A one-dimensional mixture of one Bose gas and one Fermi gas with contact repulsion

Spinless particles fill an infinite line, with ħ = 1, total density 1 and pair potentials λc δ(x − x′). We bound the ground-state energy per particle, E, at λ = 0.05, 0.2, 0.5 and 5.

Species | Density | Mass | c with A | c with B
A (boson) | 0.2 | 1 | 3 | 4
B (fermion) | 0.8 | 1 | 4 | –

Bounds on E and e(γ) are rounded outwards (lower ones down, upper ones up). Gaps come from the printed numbers.

A Lieb–Liniger gas of density n, inverse mass μ and coupling g has the energy density μn³e(γ)/2, with γ = g/(μn). Here e rises from γ at weak coupling to π²/3, and is enclosed from its integral equation, at the unrounded γ. The lowest state of any symmetry is bosonic, so this is a lower bound for any set of species that share μ and g. Split H into such pieces, where the μ's of those that hold a species add to at most its 1/mass, and the g's of those that hold a pair to at most its λc. The pieces' energies add to a lower bound. Like fermions never meet, so their coupling counts as ∞.

λ | Piece | n | μ | g | γ | e(γ) ≥ | Energy
0.05 | AB | 1 | 0.014 | 0.15 | 10.7 | 2.3588 | 0.01651
0.05 | B | 0.8 | 0.986 | ∞ | ∞ | 3.2898 | 0.83040
So E ≥ 0.8469. Unused coupling: AB 0.05.
0.2 | AB | 1 | 0.057 | 0.6 | 10.5 | 2.3466 | 0.0669
0.2 | B | 0.8 | 0.943 | ∞ | ∞ | 3.2898 | 0.7942
So E ≥ 0.861. Unused coupling: AB 0.2.
0.5 | AB | 1 | 0.14 | 1.5 | 10.7 | 2.358 | 0.1651
0.5 | B | 0.8 | 0.86 | ∞ | ∞ | 3.289 | 0.7241
So E ≥ 0.889. Unused coupling: AB 0.5.
5 | AB | 1 | 1 | 15 | 15.0 | 2.571 | 1.2855
So E ≥ 1.285. Unused coupling: AB 5.

From above, a group of species shares one Lieb–Liniger wavefunction, with μ averaged over its particles and g over its pairs. Groups that overlap are independent, and add the mean field λc n n′ for each two of their species. Separate domains divide the line; n is then the density inside one, and its energy is weighted by its share.

λ | Group | Domain (share) | n | μ | g | γ | e(γ) ≤ | Energy
0.05 | A | 1 (1) | 0.2 | 1 | 0.15 | 0.750 | 0.5103 | 0.00204
0.05 | B | 1 (1) | 0.8 | 1 | ∞ | ∞ | 3.290 | 0.84224
Mean field adds 0.03200, so E ≤ 0.8763.
0.2 | A | 1 (1) | 0.2 | 1 | 0.6 | 3.00 | 1.353 | 0.0054
0.2 | B | 1 (1) | 0.8 | 1 | ∞ | ∞ | 3.290 | 0.8422
Mean field adds 0.1280, so E ≤ 0.976.
0.5 | A | 1 (1) | 0.2 | 1 | 1.5 | 7.50 | 2.097 | 0.0084
0.5 | B | 1 (1) | 0.8 | 1 | ∞ | ∞ | 3.290 | 0.8422
Mean field adds 0.3200, so E ≤ 1.171.
5 | A | 1 (0.18) | 10/9 | 1 | 15 | 13.5 | 2.510 | 0.3099
5 | B | 2 (0.82) | 40/41 | 1 | ∞ | ∞ | 3.290 | 1.2526
So E ≤ 1.563.

Method | λ = 0.05 | λ = 0.2 | λ = 0.5 | λ = 5
E ≥, pieces of one species (0.02 s per λ) | 0.8442 | 0.847 | 0.850 | 0.854
E ≥, pieces of up to two species (0.03 s) | 0.8469 | 0.861 | 0.889 | 1.285
E ≤, all independent | 0.8763 | 0.976 | 1.171 | 4.055
E ≤, one group | 1.6450 | 1.645 | 1.645 | 1.645
E ≤, all apart | 0.9835 | 1.115 | 1.244 | 1.563
E ≤, best grouping | 0.8763 | 0.976 | 1.171 | 1.563
best gap/upper bound | 3.4% | 12% | 24% | 18%